Temple's inequality for a sextic potential in three dimensions

A particle in three dimensions has H = −∇² + V with V = 9r⁶ + 2r⁴ + 2r² (ħ²/2m = 1). E₀ is its lowest energy. Enclose E₀ from the mean and variance of H in simple states, with a proved bound on the next level.

Bounds are rounded outwards (lower ones down, upper ones up), and energy variances are rounded up. Gaps and percentages come from the rounded numbers as printed.

The ground state has no node, so work among radial states. Here ∇²ψ = ψ″ + 2ψ′/r, with weight r².

Let E₁ be the next level in this sector. The harmonic potential V₀ = 25r² has levels eₙ = 5(4n + 3). Since
  V − V₀ + 13 = 9r⁶ + 2r⁴ − 23r² + 13 = (r² − 1)²(9r² + 4) + 16(r² − 3/4)² ≥ 0
min–max gives E₁ ≥ 35 − 13 = 22.

If E₁ ≥ ρ, then (H − E₀)(H − ρ) ≥ 0, so a state of mean energy η < ρ and variance σ² gives Temple's bounds η − σ²/(ρ − η) ≤ E₀ ≤ η. Take ρ = 22.

For ψ = φ = e^(−9r²/4), (H − 27/2)ψ = (9r⁶ + 2r⁴ − 73r²/4)φ. Averaging over the normalized φ², ⟨rⁿ⁺²⟩/⟨rⁿ⟩ = (n + 3)/9, so ⟨r²⟩ = 1/3, ⟨r⁴⟩ = 5/27, ⟨r⁶⟩ = 35/243, ⟨r⁸⟩ = 35/243, ⟨r¹⁰⟩ = 385/2187 and ⟨r¹²⟩ = 5005/19683. Then
  (ψ, (H − 27/2)ψ) = ⟨9r⁶ + 2r⁴ − 73r²/4⟩ = 35/27 + 10/27 − 73/12 = −53/12
  ‖(H − 27/2)ψ‖² = ⟨81r¹² + 36r¹⁰ − 649r⁸/2 − 73r⁶ + 5329r⁴/16⟩ = 5005/243 + 1540/243 − 22715/486 − 2555/243 + 26645/432 = 121925/3888
so η = 27/2 − 53/12 = 109/12 and σ² = 121925/3888 − (53/12)² < 11.9. Thus E₀ ≥ 109/12 − 11.9/(22 − 109/12) = 75907/9300 > 8.16.

So 8.16 ≤ E₀ ≤ 9.09, a gap of 11% of the zero-point energy. Numerically (uncertified) E₀ ≈ 8.784. On the same scale the lower bound misses it by 7.1%, and the upper by 3.5%. By Eckart's inequality this state has a squared overlap of at least (ρ − η)/(ρ − E₀) ≥ (155/12)/(22 − 8.16) ≥ 0.933 with the true one.